Hydrogen in a lens-shaped cavity and an electric field

Hard paraboloids keep an electron to r + z < 2 and r − z < 3, with H = −½∇² − 1/r − z, in atomic units. Enclose E, the lowest level with L_z = 0, in the 3D continuum.

Bounds are rounded outwards (lower ones down, upper ones up), as are the least and greatest ratios before they are added. Gaps come from the printed numbers.

The cavity runs from z = −1.5 to 1, so the free atom gives E ≥ −0.5 − 1.

With ξ = r + z, η = r − z and ψ = f(ξ)g(η), r(H − ε)ψ/ψ = α(ξ) + β(η) − 1, where
  αf = −ξf″ − f′ + (−0.25ξ² − ½εξ)f,
  βg = −ηg″ − g′ + (0.25η² − ½εη)g.
For positive f and g that vanish at the wall, min α + min β ≥ 1 proves E ≥ ε, and max α + max β ≤ 1 proves E ≤ ε, since (H − ε)ψ/ψ then has one sign (Barta). Put ξ = 2t in f and η = 3t in g, with derivatives in t from now on. When a quotient's numerator and denominator are expanded in t^j(1 − t)^(n − j), it is a weighted mean of the ratios of their coefficients.

At ε = 0.4:
  αf = −½t f″ − 0.5f′ − (0.4t + t²)f, and a finite α needs f″(1) = −f′(1),
  f = (1 − t)(10 − t − t³) = 10 − 11t + t² − t³ + t⁴,
  α = (5.5 − ½t − 1.6t² + t³ + 0.4t⁴ + t⁵)/(10 − t − t³),
  with ratios 5.5/10 ≈ 0.550, 27/49 ≈ 0.551, 51.4/96 ≈ 0.535, 48.2/93 ≈ 0.518, 23.1/44 ≈ 0.525, 5.8/8 ≈ 0.725.
  3βg = −t g″ − g′ − (1.8t − 6.75t²)g, and a finite β needs g″(1) = −g′(1),
  g = (1 − t)(4 − 2t − 2t² + 3t³ − t⁴) = 4 − 6t + 5t³ − 4t⁴ + t⁵,
  β = (6 − 1.2t − 8.4t² + 15.1t³ − 18.9t⁴ + 22.05t⁵ − 6.75t⁶)/[3(4 − 2t − 2t² + 3t³ − t⁴)],
  with ratios 6/12 ≈ 0.500, 34.8/66 ≈ 0.527, 75.6/144 ≈ 0.525, 89.5/165 ≈ 0.542, 54/108 ≈ 0.500, 25.95/39 ≈ 0.665, 7.9/6 ≈ 1.317.
Since 0.51 + 0.50 > 1, E ≥ 0.4.

At ε = 0.7:
  αf = −½t f″ − 0.5f′ − (0.7t + t²)f,
  f = (1 − t)(12 − t² − t³) = 12 − 12t − t² + t⁴,
  α = (6 − 0.4t − 4t² + 0.7t³ + 1.7t⁴ + t⁵)/(12 − t² − t³),
  with ratios 6/12 ≈ 0.5000, 29.6/60 ≈ 0.4933, 54.4/119 ≈ 0.4571, 46.3/116 ≈ 0.3991, 19.5/55 ≈ 0.3545, 5/10 ≈ 0.5000.
  6βg = −2t g″ − 2g′ − (6.3t − 13.5t²)g,
  g = (1 − t)(4 − t − 4t² + 4t³ − t⁴) = 4 − 5t − 3t² + 8t³ − 5t⁴ + t⁵,
  β = (10 + 8.8t − 49.7t² + 61.7t³ − 79.2t⁴ + 60.3t⁵ − 13.5t⁶)/[6(4 − t − 4t² + 4t³ − t⁴)],
  with ratios 10/24 ≈ 0.4167, 68.8/138 ≈ 0.4986, 144.3/306 ≈ 0.4716, 150.9/348 ≈ 0.4336, 45.7/222 ≈ 0.2059, −7.8/78 ≈ −0.1000, −1.6/12 ≈ −0.1333.
Since 0.500 + 0.499 < 1, E ≤ 0.7.

Polynomials fitted to flatten α and β do better, and are checked exactly. Numerical solutions guide the fits and each ε. The ranges are taken at ε ≈ E, and gaps are relative to the rise 1.02 above the free level. Degree 2 gave no enclosure.
degree | range of α | range of β | lower | upper | relative gap | seconds
3 | 0.14 | 0.27 | 0.12 | 1.11 | 0.97 | 0.2
4 | 0.045 | 0.090 | 0.42 | 0.71 | 0.28 | 0.1
6 | 1.5e-4 | 0.0023 | 0.5212 | 0.5260 | 0.0047 | 0.1
8 | 4.6e-6 | 5.6e-5 | 0.52386 | 0.52398 | 1.2e-4 | 0.2
11 | 1.7e-9 | 7.5e-8 | 0.52391913 | 0.52391928 | 1.5e-7 | 0.2
α and β approach the separation constants 0.5159 and 0.4841 (uncertified).

Varying the coefficient of z:
coefficient of z | lower | upper
1 | 0.11435 | 0.11436
0 | 0.36477 | 0.36478
−1 | 0.52391 | 0.52392
−2 | 0.60001 | 0.60002
E is concave in that coefficient, so at −1 the chords give −0.160 ≤ ⟨z⟩ ≤ −0.076.